A particle in a polyomino of 16 squares

· · A · · · ·
B C D E F G H
I · · J K L M
N · · O P · ·

A to P are unit squares. Bound the lowest eigenvalue λ of the continuum −∇² in the lettered region, with ψ = 0 on its walls. Which shared edges matter most to the lower bound?

Bounds are rounded outwards (lower ones down, upper ones up). Gaps and losses come from the printed bounds.

Enlarging the region lowers λ, so the enclosing 7×4 box gives λ ≥ π²(1/49 + 1/16) ≥ 0.8182. Rounding it into a disc of the same area 16 also lowers it (Faber–Krahn), so λ ≥ 2.4048²π/16 ≥ 1.135. Along a wall-to-wall chord of length ℓ, the kinetic energy is at least π²/ℓ² per unit probability. Summed over the axis-parallel chords through a point, 1/ℓ² is 1/49 + 1/9 = 58/441 in B, E and F; 1/16 + 1/9 = 25/144 in J and K; 1/49 + 1/4 = 53/196 in D, G and H; 1/16 + 1/4 = 5/16 in L and M; 1/9 + 1/4 = 13/36 in O and P; 1/49 + 1 = 50/49 in C; and no less in A, I and N. So λ ≥ 58π²/441 ≥ 1.298.

The inscribed 4×2 rectangle EFGHJKLM gives λ ≤ 5π²/16 ≤ 3.085. A better trial state mixes the normalized ground states of two rectangles, each extended by zero: u₁ on EFGHJKLM (4×2, level 3.085) and u₂ on EFJKOP (2×3, level 3.565). Where they overlap, (∫uᵢuⱼ, ∫∇uᵢ·∇uⱼ) is (0.486, 0.834) for u₁u₂. These are rounded to the safe side, and ψ = 5u₁ + 3u₂ has ∫ψ² ≥ 48.58 and ∫|∇ψ|² ≤ 134.23, so λ ≤ 2.764.

Hersch's method gives each shared edge its own number p, and adds p∫ψ² over that edge to the energy on one side and −p∫ψ² on the other, which changes nothing in total. Each square then separates into intervals with these Robin coefficients at their ends (∞ at walls), and λ is at least the lowest square's level. The table gives each interval's two coefficients and its ground state, with rounded constants and coordinates measured within the square, and adds up the exact levels, each rounded down.

square | x ends: ground state | y ends: ground state | level ≥
A | (∞, ∞): sin(πx) | (−2.76, ∞): sinh(2.74(1−y)) | 9.869 − 7.491 = 2.378
B | (∞, −1.95): sinh(1.86x) | (2.73, ∞): sin(2.42(1−y)) | −3.450 + 5.841 = 2.391
C | (1.95, −2.73): cosh(2.73x + 0.89) | (∞, ∞): sin(πy) | −7.474 + 9.869 = 2.395
D | (2.73, −1.88): sinh(1.86x + 0.83) | (∞, 2.76): sin(2.42y) | −3.471 + 5.863 = 2.392
E | (1.88, −0.49): sin(0.564x + 0.29) | (−0.2, ∞): sin(1.43(1−y)) | 0.318 + 2.050 = 2.368
F | (0.49, 0.29): cos(0.851x − 0.52) | (−0.38, ∞): sin(1.28(1−y)) | 0.724 + 1.645 = 2.369
G | (−0.29, 1.05): sin(0.601(1−x) + 0.52) | (−0.22, ∞): sin(1.42(1−y)) | 0.361 + 2.007 = 2.368
H | (−1.05, ∞): sinh(0.389(1−x)) | (0.04, ∞): sin(1.60(1−y)) | −0.152 + 2.546 = 2.394
I | (∞, ∞): sin(πx) | (2.76, −2.73): sinh(2.73y + 2.6) | 9.869 − 7.453 = 2.416
J | (∞, −0.4): sin(1.26x) | (0.68, 0.2): cos(0.881y − 0.66) | 1.598 + 0.775 = 2.373
K | (0.4, 0.77): cos(1.02x − 0.37) | (1.28, 0.38): cos(1.15y − 0.84) | 1.040 + 1.333 = 2.373
L | (−0.77, 1): sinh(0.709(1−x) + 0.89) | (∞, 0.22): sin(1.70y) | −0.503 + 2.888 = 2.385
M | (−1, ∞): (1−x) | (∞, −0.04): sin(1.54y) | 2.386
N | (∞, ∞): sin(πx) | (∞, −2.76): sinh(2.74y) | 9.869 − 7.491 = 2.378
O | (∞, −0.45): sin(1.22x) | (∞, −0.68): sin(0.949y) | 1.479 + 0.900 = 2.379
P | (0.45, ∞): sin(1.81(1−x)) | (∞, −1.28): sinh(0.943y) | 3.290 − 0.889 = 2.401

Hence λ ≥ 2.368, set by E and G. Subdividing tightens this. Each row below uses the optimal p on its grid for the lower bound, and Rayleigh–Ritz with piecewise biquadratic functions for the upper one. Graded parts grow as 1:3:5:… from both ends.

parts per side | numbers p | functions | lower | upper | gap/upper | time
1 | 19 | 39 | 2.376 | 2.540 | 6.5% | 9 ms
2 equal | 102 | 205 | 2.438 | 2.518 | 3.2% | 30 ms
4 equal | 460 | 921 | 2.475 | 2.512 | 1.5% | 50 ms
8 equal | 1944 | 3889 | 2.493 | 2.509 | 0.64% | 0.2 s
8 graded | 1944 | 3889 | 2.4991 | 2.5075 | 0.33% | 0.2 s
16 graded | 7984 | 15969 | 2.5048 | 2.5072 | 0.096% | 1.1 s

The certificate's 2.368 closes 88% of the gap between the chords' 1.298 and the upper bound 2.5072.

The undivided squares give 2.376 with optimal p. Here one edge at a time is held at p = 0, a plain Neumann cut, and the others are re-optimized.

edge | size of its best p | λ ≥ | loss
K–P | 1.29 | 2.046 | 0.330
K–L | 0.77 | 2.169 | 0.207
J–K | 0.40 | 2.296 | 0.080
F–K | 0.37 | 2.298 | 0.078
D–E | 1.88 | 2.300 | 0.076
G–H | 1.06 | 2.319 | 0.057
J–O | 0.68 | 2.326 | 0.050
L–M | 1.00 | 2.328 | 0.048
E–F | 0.49 | 2.340 | 0.036
A–D | 2.76 | 2.347 | 0.029
O–P | 0.45 | 2.356 | 0.020
F–G | 0.29 | 2.360 | 0.016
G–L | 0.22 | 2.361 | 0.015
E–J | 0.20 | 2.367 | 0.009

No other edge costs more than the last row. The largest p, 2.76 at A–D (tied with one other), isn't the most needed: its two squares hold 0.2% of the best trial state, and those of K–P hold 36%.